Weighted Anderson clusters for the spin-(½, 1) Heisenberg cross-coupled ladder

Each cell n ∈ ℤ has spins aₙ and bₙ of lengths ½ and 1 (ħ = 1), and

H = Σₙ [aₙ·aₙ₊₁ + bₙ·bₙ₊₁ + 1.5 aₙ·bₙ + 0.5 (aₙ·bₙ₊₁ + bₙ·aₙ₊₁)].

Bound the ground-state energy per cell, e, by sharing each coupling among its copies in a finite cluster, equally and then optimally.

Gaps come from the printed, rounded bounds.

If the translates of K add up to H, then e is at least K's lowest level. All bounds are verified and rounded outwards. On the consecutive sites a₁, b₁, a₂, b₂ (written a₁…b₂), equal shares give

K = a₁·a₂ + b₁·b₂ + (3/4) (a₁·b₁ + a₂·b₂) + (1/2) (a₁·b₂ + b₁·a₂).

For total spin 0, with a₁ + b₁ of length ½ or 3/2, the matrix is [[−31/12, −√2/3], [−√2/3, −13/6]]. The sectors of K begin at −(19 + √17)/8 ≈ −2.8904 for total spin 0 (2 multiplets), −1.974 for 1 (4), −0.195 for 2 (3) and 2.5 for 3 (1). So e ≥ −2.891.

On b₁…b₃, equal shares give

K = a₂·a₃ + (1/2) (b₁·b₂ + b₂·b₃ + a₂·b₃) + (3/4) (a₂·b₂ + a₃·b₃) + (1/4) (b₁·a₂ + b₂·a₃).

The sectors of K begin at −2.074 for total spin 0 (4 multiplets), −2.477 for 1 (9), −1.484 for 2 (8), 0.023 for 3 (4) and 2.5 for 4 (1). So e ≥ −2.477.

The lowest multiplet has ⟨b₁·b₂⟩ = −1.342 and ⟨b₂·b₃⟩ = −1.328; ⟨a₂·b₂⟩ = −0.690 and ⟨a₃·b₃⟩ = −0.721; ⟨b₁·a₂⟩ = 0.33 and ⟨b₂·a₃⟩ = 0.42. To first order, moving part of a positive coupling to a copy with a higher mean raises the level. Optimizing and rounding gives

K = a₂·a₃ + 0.38 b₁·b₂ + 0.62 b₂·b₃ + 1.14 a₂·b₂ + 0.36 a₃·b₃ + 0.5 a₂·b₃ − 0.48 b₁·a₂ + 0.98 b₂·a₃.

The sectors of K begin at −2.210 for total spin 0, −2.41517 for 1, −2.41516 for 2, −0.410 for 3 and 2.5 for 4. So e ≥ −2.416. This cluster's −2.415 in the table below uses the shares before rounding.

Matrix-product states of bond dimension χ give e ≤ −2.102 (χ = 2), −2.250 (χ = 4), −2.278 (χ = 8), −2.283 (χ = 16) and −2.284 (χ = 32 to 48). For 9 of the 14 clusters tried, picked by their results, the table has the lower bound with equal shares, that level's total spin, and the bound with optimized shares. A gap is the distance to −2.284 as a fraction of |e| ≈ 2.284.

cluster | spins | states | equal shares | total spin | gap | optimized | gap | time
a₁…b₂ | 4 | 36 | −2.891 | 0 | 27% | −2.891 | 27% | 0.01 s
b₁…b₃ | 5 | 108 | −2.477 | 1 | 8.5% | −2.415 | 5.7% | 0.03 s
b₁…a₄ | 6 | 216 | −2.393 | 3/2 | 4.8% | −2.384 | 4.4% | 0.06 s
b₁…b₄ | 7 | 648 | −2.450 | ½ | 7.3% | −2.369 | 3.7% | 0.2 s
a₁…b₄ | 8 | 1296 | −2.464 | 0 | 7.9% | −2.369 | 3.7% | 0.5 s
a₁…a₅ | 9 | 2592 | −2.449 | ½ | 7.2% | −2.353 | 3.0% | 0.7 s
b₁…b₅ | 9 | 3888 | −2.377 | 1 | 4.1% | −2.327 | 1.9% | 1 s
b₁…a₆ | 10 | 7776 | −2.361 | ½ | 3.4% | −2.324 | 1.8% | 2 s
a₁…a₆ | 11 | 15552 | −2.391 | 0 | 4.7% | −2.321 | 1.6% | 7 s

So −2.321 ≤ e ≤ −2.284. The lower bound comes from the row a₁…a₆, by a separate certificate that is not printed. On a₁…a₅ optimizing gains 0.096. With the rest kept equal, reweighting aₙ·aₙ₊₁ and bₙ·bₙ₊₁ alone recovers 44% of the unrounded gain; aₙ·bₙ alone, 24%; aₙ·bₙ₊₁ and bₙ·aₙ₊₁ alone, 34% (separate gains need not add up).

On a₁…a₆, the rounded shares below, listed from left to right, prove e ≥ −2.326. This cluster's −2.321 in the table above uses the shares before rounding. At the optimum, some state of the lowest level gives all copies of a term one mean. The means are uncertified.

term | copies' means at equal shares | new shares | common mean at the optimum | trial state
aₙ·aₙ₊₁ | −0.28, −0.30, −0.28, −0.30, 0.19 | 0.22, 0.29, 0.26, 0.19, 0.04 | −0.264 | −0.253
bₙ·bₙ₊₁ | −1.37, −1.09, −1.19, −1.25 | 0.16, 0.29, 0.35, 0.2 | −1.169 | −1.126
aₙ·bₙ | −0.93, −0.81, −0.82, −0.81, −0.91 | 0.04, 0.43, 0.49, 0.41, 0.13 | −0.867 | −0.871
aₙ·bₙ₊₁ | 0.44, 0.41, 0.40, 0.45 | 0.17, 0.01, 0.18, 0.14 | 0.415 | 0.401
bₙ·aₙ₊₁ | 0.46, 0.40, 0.41, 0.42, −0.67 | 0.12, 0.2, 0.16, 0.08, −0.06 | 0.409 | 0.401

Periodic rings have the uncertified energies per cell −2.3680 for 4 cells (below [−2.321, −2.284]), −2.1734 for 5 (above) and −2.3184 for 6 (inside).

With coupling J on aₙ·bₙ₊₁ and bₙ·aₙ₊₁, the cluster b₁…b₃ has these rounded best shares. The upper bounds use χ ≤ 16.

J | equal-share bound | shares of bₙ·bₙ₊₁ | aₙ·bₙ | bₙ·aₙ₊₁ | e ≥ | e ≤
0.25 | −2.696 | 0.4, 0.6 | 1.18, 0.32 | −0.69, 0.94 | −2.647 | −2.490
0.75 | −2.306 | 0.45, 0.55 | 0.8, 0.7 | 0, 0.75 | −2.256 | −2.092
1 | −2.547 | 0.45, 0.55 | 0.8, 0.7 | 0.55, 0.45 | −2.450 | −2.075
1.5 | −3.236 | 0.42, 0.58 | 1.88, −0.38 | 1.2, 0.3 | −3.123 | −2.751